Barta's bound for the XY model on a 10-site fragment of the body-centred cubic lattice

For 10 spins 1/2, H = Σ (SᵢˣSⱼˣ + SᵢʸSⱼʸ) over 12 bonds: 1–4, 1–5, 2–4, 2–5, 3–6, 3–7, 4–7, 4–8, 4–9, 5–8, 7–10, 8–10. Bound the lowest energy E with total Sᶻ = 0, and the step from E to the lowest energy with Sᶻ = 1.

Bounds are rounded outwards (lower ones down, upper ones up) unless marked “about”, and the stars' minima are rounded down. Errors and the step's range come from the printed bounds.

Rotating the sublattice {3,4,5,10} by π about z (Marshall) makes every exchange element −1/2, so E ≥ min Hψ/ψ for any ψ > 0 on the 252 configurations with 5 spins down. If a counts antiparallel bonds, ψ = 1 has Hψ/ψ = −0.5a. As a is at most 11 and averages 12×2×5×5/(10×9) = 20/3, −5.5 ≤ E ≤ −3.333.

Take ψ = tᵃ with t = 1.12. Exchanging an antiparallel bond's spins adds −½t^(the change in a) to the diagonal energy. The worst configuration at each a:
a | configurations | down spins of the worst | Hψ/ψ
11 | 4 | {1,2,6,7,8} | −½(t⁻¹ + 7t⁻³ + 3t⁻⁴) ≥ −3.891
10 | 8 | {1,2,3,8,9} | −½(t + 2t⁻¹ + t⁻² + 4t⁻³ + 2t⁻⁴) ≥ −3.911
9 | 14 | {4…8} | −½(t + 1 + 7t⁻¹) ≥ −4.185
8 | 40 | {1,4,6,7,8} | −½(t³ + t² + t + 1 + 4t⁻¹) ≥ −4.176
7 | 66 | {1,2,4,6,7} | −½(t⁴ + t² + 3t + 2t⁻¹) ≥ −3.987
6 | 64 | {1,2,3,4,7} | −½(t⁴ + t³ + t² + 3t) ≥ −3.797
5 | 44 | {1,3,4,7,9} | −½(t⁴ + 3t³ + t) ≥ −3.455
4 | 8 | {1,2,3,5,6} | −½(t⁴ + 3t³) ≥ −2.895
3 | 4 | {1,2,4,5,8} | −½(t⁴ + t³ + t²) ≥ −2.117
So E ≥ −4.185. Raising t worsens the row a = 8, and lowering it a = 9. Numerically, those values of a hold 26% and 14% of the true state's weight.

For comparison, a star of d bonds with Sᶻ = m has its lowest level at −Δ/4 − ½√((d+1)²/4 + (Δ² − 1)m²) if |m| ≤ (d − 1)/2, where Δ = 0 is the zz coupling. Its polarized states, at Δd/4, lie higher. H is the sum of the stars of 2, 3 and 5 bonds around {3,4,5,10}, with the minima −½√(1.5² − 1×0.5²), −4/4 and −6/4, so E ≥ −2×0.708 − 1 − 1.5 = −3.916.

The eigenvector certifies −3.64838 ≤ E ≤ −3.64837. Barta's and Rayleigh's bounds, each optimized, with parameters counted after symmetry and errors relative to that upper end:
  tᵃ (1 parameter): −4.180 (15%) and −3.538 (3.0%)
  a factor per bond (10 parameters): −3.849 (5.5%) and −3.617 (0.86%)
  + pairs at distance 2 (23 parameters): −3.719 (1.9%) and −3.6437 (0.13%)
  + all pairs (28 parameters): −3.688 (1.1%) and −3.64743 (0.026%)
Rayleigh's best t is about 1.178, and at its unrounded value Barta's bound is about −4.3.

With 4 spins down, such functions give [−3.577, −3.5184]. So by them alone the step lies between −3.577 + 3.64743 = 0.07043 and −3.5184 + 3.688 = 0.1696. That sector's eigenvector certifies [−3.52037, −3.52036], and the two eigenvectors narrow the difference to [0.128, 0.12802].